Free energy of the two-species Widom–Rowlinson gas on a three-dimensional net with coordination 4 and 5

The infinite net has sites A, B and C in each cell (x,y,z). The bonds are A–A(0,0,1), A–B(−1,0,0), A–C, A–C(0,0,−1), B–B(0,0,1), B–C, B–C(0,1,0) and their translates, where a bare letter means cell 0. Each site is empty (0, with n = 0) or holds a particle a or b (n = 1). cᵢⱼ is 1 for two particles of different species and otherwise 0. The Boltzmann weight has a factor (1 − cᵢⱼ) for each bond and (1/3)^nᵢ for each site. Z sums these weights on a box of N sites with free boundaries. Bound p = lim (ln Z)/N, which is −βf per site.

Bounds are rounded outwards (lower ones down, upper ones up). Gaps and percentages come from the printed numbers.

Give the states 0, a, b independent probabilities (3/4, 1/4, 0) on every site, which breaks no exclusion. By Gibbs–Bogoliubov, p is at least any state's entropy plus its mean log weight, here 0.5623 + (1/4) ln(1/3), so p ≥ 0.2876.

Order the sites by z, then y, then x, then letter, and write the weight as a product of one factor W per site, which depends on that site and on a few earlier ones, its shield. Summing over the last site turns its W into a number R(shield), and so on backwards, so each site multiplies Z by between min R and max R. Moving a positive factor from some sites in one W to their translates in another leaves p unchanged, and can make R more even. Each site is numbered 0, and its shield 1, 2, … is the first k of its list, but always includes those before the semicolon, with which it interacts.
A: B(−1,0,0), C(0,0,−1), A(0,0,−1); B(0,−1,0), B(0,0,−1), A(1,0,−1), C(1,0,−1), B(1,−1,0), A(1,−1,0)
B: B(0,0,−1); A, A(1,0,−1), C(1,0,−1), B(0,−1,0), B(1,−1,0), A(0,1,−1), C(0,1,−1), B(0,1,−1)
C: B, A, B(0,−1,0); B(−1,0,0), A(−1,0,0), C(−1,0,0), A(1,−1,0), C(1,−1,0), B(−1,−1,0)
Shield states are listed up to permuting the species. States that break an exclusion within the shield cannot occur, and are left out.

With nothing moved, only the sites that interact with site 0 matter.
A: With the exclusion already obeyed on 2–3, W = (1 − c₀₁)(1 − c₀₂)(1 − c₀₃) · (1/3)^n₀, so R(000) = 1 + 2×1/3 = 5/3, R(a0b) = R(ab0) = R(abb) = 1, and otherwise R = 4/3.
B: W = (1 − c₀₁) · (1/3)^n₀, so R(0) = 1 + 2×1/3 = 5/3, R(a) = 1 + 1/3 = 4/3.
C: W = (1 − c₀₁)(1 − c₀₂)(1 − c₀₃) · (1/3)^n₀, so R(000) = 1 + 2×1/3 = 5/3, R(0ab) = R(a0b) = R(aab) = R(ab0) = R(aba) = R(abb) = 1, and otherwise R = 4/3.
Hence 1 × 4/3 × 1 ≤ e^(3p) ≤ 5/3 × 5/3 × 5/3, and 0.095 ≤ p ≤ 0.511.

At k = 1, move factors from 3 of A to 0 of A; 2 of A to 0 of C; 1 of B to 0 of B; 2 of C to 0 of A; 3 of C to 0 of B and 2,3 of A to 0,2 of C.
A: With the exclusion already obeyed on 2–3, W = (1 − c₀₁)(1 − c₀₂)(1 − c₀₃) · (1/3)^n₀ · (4/5)^(n₀ − n₂ + n₂n₃ − n₃) · (11/12)^n₀, so R(000) = 1 + 2×11/45 = 67/45, R(a00) = 1 + 11/45 = 56/45, R(a0b) = R(ab0) = R(abb) = 5/4, and otherwise R = 14/9.
B: W = (1 − c₀₁) · (1/3)^n₀ · (5/6)^(n₀ − n₁) · (11/12)^n₀, so R(0) = 1 + 2×55/216 = 163/108, R(a) = 6/5 + 11/36 = 271/180.
C: W = (1 − c₀₁)(1 − c₀₂)(1 − c₀₃) · (1/3)^n₀ · (4/5)^(n₀ − n₀n₂) · (12/11)^(n₂ + n₃), so R(000) = 23/15, R(00a) = R(a0a) = 76/55, R(0a0) = R(aa0) = 16/11, R(0aa) = R(aaa) = 144/121 + 48/121 = 192/121, R(a00) = 19/15, R(a0b) = R(ab0) = 12/11, and otherwise R = 144/121.
Hence 56/45 × 271/180 × 12/11 ≤ e^(3p) ≤ 14/9 × 163/108 × 192/121, and 0.238 ≤ p ≤ 0.439.

Next, arbitrary moved factors are optimized for each side separately, the lower one by a local search. The upper bound is then the Markov entropy decomposition, which replaces the entropy per site by that of a site given its shield. Gaps are relative to Δ ≈ 0.380, the midpoint of the best bounds.
k | shield states | p ≥ | p ≤ | gap/Δ | time
1 | 27 | 0.362 | 0.423 | 16% | 0.2 s
2 | 30 | 0.363 | 0.409 | 12% | 0.2 s
3 | 36 | 0.365 | 0.406 | 11% | 0.2 s
4 | 90 | 0.370 | 0.396 | 6.8% | 0.2 s
5 | 249 | 0.3757 | 0.3838 | 2.1% | 0.4 s
6 | 600 | 0.3768 | 0.3833 | 1.7% | 0.8 s
7 | 1,566 | 0.3771 | 0.3826 | 1.4% | 2 s
8 | 3,720 | 0.3779 | 0.3820 | 1.1% | 5 s
9 | 9,108 | 0.3792 | 0.3814 | 0.58% | 13 s

Adding B(0,0,−1) for A, B(0,−1,0) for B and A(−1,0,0) for C at k = 5 divides the gap by 3.2, while adding A(1,0,−1) for B at k = 3 removes 11% of it. The Bethe approximation, 0.3789, lies 0.079% of Δ below the best lower bound. At k = 6, the upper bound is 0.511 with nothing moved, 0.4374 with one-site factors, 0.3856 with pairs and 0.3833 with triples, as with all factors.

The local distribution that attains the k = 9 upper bound has, uncertified, ⟨nᵢ⟩ = 0.256, against 0.250 in the product state. With the weight (1/3)^(nᵢ) changed to w^(nᵢ), the bounds on p are these.
w | product state ≥ | k = 6 ≥ | k = 6 ≤
1/8 | 0.117 | 0.18634 | 0.18703
1/5 | 0.182 | 0.2652 | 0.2674
1/4 | 0.223 | 0.3105 | 0.3141
1/3 | 0.287 | 0.3768 | 0.3833
2/5 | 0.336 | 0.4235 | 0.4329
1/2 | 0.405 | 0.485 | 0.501
2/3 | 0.510 | 0.574 | 0.599